Stretching zero-point energy of 1-methyl-1,2,4-triazole

Consider the 5 bonds to hydrogen of 1-methyl-1,2,4-triazole (SMILES Cn1cncn1), leaving out all other motion: 1 and 2 are C–H (1.100 Å, a = 1.94 Å⁻¹); 3 is C–H (1.098 Å, a = 1.92 Å⁻¹); 4 is C–H (1.090 Å, a = 1.89 Å⁻¹); 5 is C–H (1.090 Å, a = 1.89 Å⁻¹). With Δrᵢ a bond's extension and aᵢ its Morse parameter, let xᵢ = aᵢΔrᵢ ∈ ℝ, pᵢ = −i∂/∂xᵢ and yᵢ = 1 − exp(−xᵢ). Wilson's kinetic matrix and B3LYP/def2-SVP force constants, rounded and without couplings under 0.4%, give symmetric matrices g and f. In cm⁻¹, H = p·gp + y·fy, with

p·gp = 68.2(p₁² + p₂²) + 66.8p₃² + 64.8(p₄² + p₅²) − 3.4p₁p₂ − 3.5(p₁p₃ + p₂p₃),
y·fy = 35700(y₁² + y₂²) + 37100y₃² + 40800y₄² + 40700y₅² + 450y₁y₂.

Bound its lowest eigenvalue E. All claims are about this model, not about experiment.

Bounds, including any figure marked "at least", are rounded outwards (lower ones down, upper ones up); within lower bounds, ε and d·η/2 are rounded up, and the bonds' energies down, while the full N is shrunk slightly. The percentages below come from the printed numbers.

Uncoupled, each bond would be a Morse oscillator with energy √(gᵢᵢfᵢᵢ) − gᵢᵢ/4, in all 2·1543.3153 + 1557.5554 + 1609.7889 + 1607.7951 = 7861.7700. Since |2gᵢⱼpᵢpⱼ| ≤ ε(gᵢᵢpᵢ² + gⱼⱼpⱼ²) for ε = |gᵢⱼ|/√(gᵢᵢgⱼⱼ), and likewise for f, paying for the cross terms leaves the shares (0.949, 0.949, 0.948, 1, 1) of the gᵢᵢ and (0.993, 0.993, 1, 1, 1) of the fᵢᵢ. So E ≥ 2·1498.54 + 1516.94 + 1609.78 + 1607.79 = 7731.59, and with one quantum in bond 1 the next level is at least 10631.6.

Completing a square with any vector field F(x) gives p·gp ≥ div F − F·g⁻¹F. Take F = N(y − η) for a matrix N with diagonal d, so that div F = Σdᵢ(1 − yᵢ), and put η = f⁻¹d/2. What remains is a quadratic form, and

E ≥ tr N − d·η/2 whenever f − Nᵀg⁻¹N ⪰ 0.

For N = diag(1524.8, 1524.8, 1533, 1625.9, 1623.9) that matrix has the pivots 1560, 1290, 9.96, 4.46, 4.77, and E ≥ 7832.4 − 80.60. The choice N = √(gf) makes the matrix vanish. Its trace is half the sum of the harmonic frequencies 3054.7, 3149.4, 3184.0, 3248.0, 3252.0, which before their rounding is at least 7944.0516. It has d = (1560.04, 1560.04, 1573.99, 1625.99, 1624.00) and η = (0.0217, 0.0217, 0.0212, 0.0199, 0.0200), whose unrounded values give d·η/2 ≤ 82.9667. A rounded version that passes the test exactly is N = [1560.03, −14.67, −20.81, 0, 0; −14.67, 1560.03, −20.81, 0, 0; −20.15, −20.15, 1573.98, 0, 0; 0, 0, 0, 1625.98, 0; 0, 0, 0, 0, 1623.99], which gives 7861.044.

From above, take the product of exp(−bᵢ(1 − mᵢ)xᵢ + bᵢyᵢ), with b = (22.88, 22.88, 23.57, 25.09, 25.06) and means ⟨y⟩ = m = (0.0217, 0.0217, 0.0212, 0.0199, 0.02). Its energy is 3889.548 (kinetic) + 3889.491 (variances) + 82.945 (m·fm). Ritz's method multiplies it by polynomials in y. Each distance below is to the best opposite bound, 7861.091716 or 7861.091718, relative to the anharmonic correction 82.9667.

method | bound | distance | time
N diagonal | ≥ 7751.80 | 132% | 30 ms
N on bonds that meet (11 entries) | ≥ 7861.0849 | 0.0082% | 20 ms
N full (25 entries) | ≥ 7861.0849 | 0.0082% | 7 ms
degree 0 (1 function) | ≤ 7861.99 | 1.1% | 30 ms
degree 2 (21 functions) | ≤ 7861.106 | 0.017% | 30 ms
degree 4 (126 functions) | ≤ 7861.091739 | 2.8×10⁻⁵% | 30 ms
degree 6 (462 functions) | ≤ 7861.091718 | 2.4×10⁻⁶% | 40 ms

Temple's inequality, with the variance 0.001323 at degree 6 and the next level's bound 10631.6, gives E ≥ 7861.091716. That beats the full N. So 7861.091716 ≤ E ≤ 7861.091718 for 1-methyl-1,2,4-triazole, and the uncoupled value is too high by at least 0.67.

Forcing some entries of N to zero, and maximizing its trace again, shows what the 5 kinds of pair with the largest |NᵢⱼNⱼᵢ| are worth; the loss is the fall in the lower bound. Couplings are relative to the geometric mean of the diagonal, and the correlation of the y's is the Ritz state's.

pairs | bonds | in g | in f | correlation | loss
(1,3) (2,3) | C–H, C–H | −0.026 | 0 | −0.013 | 57
(1,2) | C–H, C–H | −0.025 | 0.006 | −0.016 | 29
(1,4) (2,4) | C–H, C–H | 0 | 0 | 0.000 | <0.3
(1,5) (2,5) | C–H, C–H | 0 | 0 | 0.000 | <0.3
(3,4) | C–H, C–H | 0 | 0 | 0.000 | <0.3

For other masses, recalculate the full N, and the Ritz value at degree 6 with b and m adapted to the new g. A deuteron on bond 1 makes g₁₁ = 36.75 and 7453.6313 ≤ E ≤ 7453.6393. A deuteron on bond 3 makes g₃₃ = 35.99 and 7449.7482 ≤ E ≤ 7449.7563. A deuteron on bond 4 makes g₄₄ = 34.95 and 7436.6942 ≤ E ≤ 7436.7010. A deuteron on bond 5 makes g₅₅ = 34.95 and 7437.2238 ≤ E ≤ 7437.2306. In this model deuterium therefore prefers bond 4 (C–H), by at least 0.52 cm⁻¹.

Gaps and ratios use the printed bounds unless stated. Intermediate decimals and uncertified values are each rounded from full precision. The final lower bound is from Temple's inequality. The rounded N that is printed proves less.